Ground state of a quantum graph with one independent loop and six Dirichlet ends

The wires are AB, AD, BC, BE, CG, EH, AO, DO, GO, HO of length 1; CF, EG, DO, HO of length 2. On each, the Hamiltonian is −d²/dx². At an end marked O, ψ = 0. At the vertices A to H, ψ is continuous and its outgoing slopes add up to zero. Bound the lowest level λ₁.

Bounds are rounded outwards (lower ones down, upper ones up), and the tabulated energies are rounded up. Gaps come from the printed bounds.

The total length is 18, and cutting CF would isolate a part from O, so rearrangement onto an interval with one free end gives λ₁ ≥ π²/1296 ≥ 0.00761.

The torsion function w solves −w″ = 1. Its vertex values, named after the vertices, obey Σ(own − neighbour's)/ℓ = Σℓ/2, summed over a vertex's wires, of lengths ℓ:

6A − 2B − 2D = 3
−2A + 6B − 2C − 2E = 3
−2B + 5C − F − 2G = 4
−2A + 5D = 4
−2B + 5E − G − 2H = 4
−C + F = 2
−2C − E + 5G = 4
−2E + 5H = 4

So (A, B, C, D, E, F, G, H) = (437, 782, 946, 298, 732, 1254, 648, 416)/154.

wire | ℓ | w, with x from the first end | maximum | ∫w | ∫w²
AB | 1 | 437/154 + 211x/77 − x²/2 | 5.078 at B | 4.041 | 16.75
AD | 1 | 437/154 − 31x/77 − x²/2 | 2.838 at A | 2.470 | 6.17
BC | 1 | 391/77 + 241x/154 − x²/2 | 43/7 at C | 5.694 | 32.51
BE | 1 | 391/77 + 27x/154 − x²/2 | 5.093 at x = 27/154 | 4.999 | 25.00
CF | 2 | 43/7 + 2x − x²/2 | 57/7 at F | 314/21 | 112.50
CG | 1 | 43/7 − 221x/154 − x²/2 | 43/7 at C | 5.259 | 27.97
EG | 2 | 366/77 + 8x/11 − x²/2 | 5.018 at x = 8/11 | 9.628 | 46.44
EH | 1 | 366/77 − 239x/154 − x²/2 | 4.753 at E | 3.811 | 14.87
AO | 1 | 437/154 − 180x/77 − x²/2 | 2.838 at A | 1.502 | 2.93
DO | 2 | 149/77 + 5x/154 − x²/2 | 1.936 at x = 5/154 | 2.602 | 4.05
DO | 1 | 149/77 − 221x/154 − x²/2 | 1.935 at D | 1.051 | 1.42
GO | 1 | 324/77 − 571x/154 − x²/2 | 4.208 at G | 2.187 | 6.26
HO | 1 | 208/77 − 339x/154 − x²/2 | 2.701 at H | 1.434 | 2.67
HO | 2 | 208/77 − 27x/77 − x²/2 | 2.701 at H | 3.368 | 6.93

For a positive function, the least value of −w″/w is a lower bound (Barta), so λ₁ ≥ 1/max w ≥ 0.1228. As a trial state, w gives λ₁ ≤ ∫w/∫w² ≈ 63.00/306.5, at most 0.2056.

Grounding one more vertex (ψ = 0 there) gives a lowest level of at most λ₂. The new torsion function peaks at 7.004 for A, 4.608 for B, 2.615 for C, 7.822 for D, 135/23 for E, 3.947 for F, 5.092 for G and 37/5 for H. With C grounded it has A = 177/110, B = 518/275, D = 397/275, E = 699/275, F = 2, G = 1799/1375, H = 2498/1375 and peaks on EG, so Barta gives λ₂ ≥ 0.382.

With more digits, the energy of w is 62.997/306.47 ≈ 0.20556, and its variance is 18/306.47 − 0.20556² ≈ 0.01648. Temple's bound is 0.20556 − 0.01648/(0.382 − 0.20556), so λ₁ ≥ 0.1121, no better than Barta's 0.1228. Each further step solves −v″ = w and replaces w by v. The table gives its energy and variance, and Temple's bound both with λ₂ ≥ 0.382 and with λ₂ ≥ 0.565, which an exact count of levels proves.

step | upper | variance | lower, with 0.382 | with 0.565 | smaller gap/upper | time so far
1 | 0.2056 | 0.01648 | 0.1121 | 0.1597 | 22% | <1 ms
2 | 0.1891 | 0.000643 | 0.1857 | 0.1873 | 0.95% | 2 ms
3 | 0.187793 | 5.7×10⁻⁵ | 0.18749 | 0.18764 | 0.081% | 4 ms
4 | 0.187665 | 5.9×10⁻⁶ | 0.187634 | 0.187649 | 0.0085% | 6 ms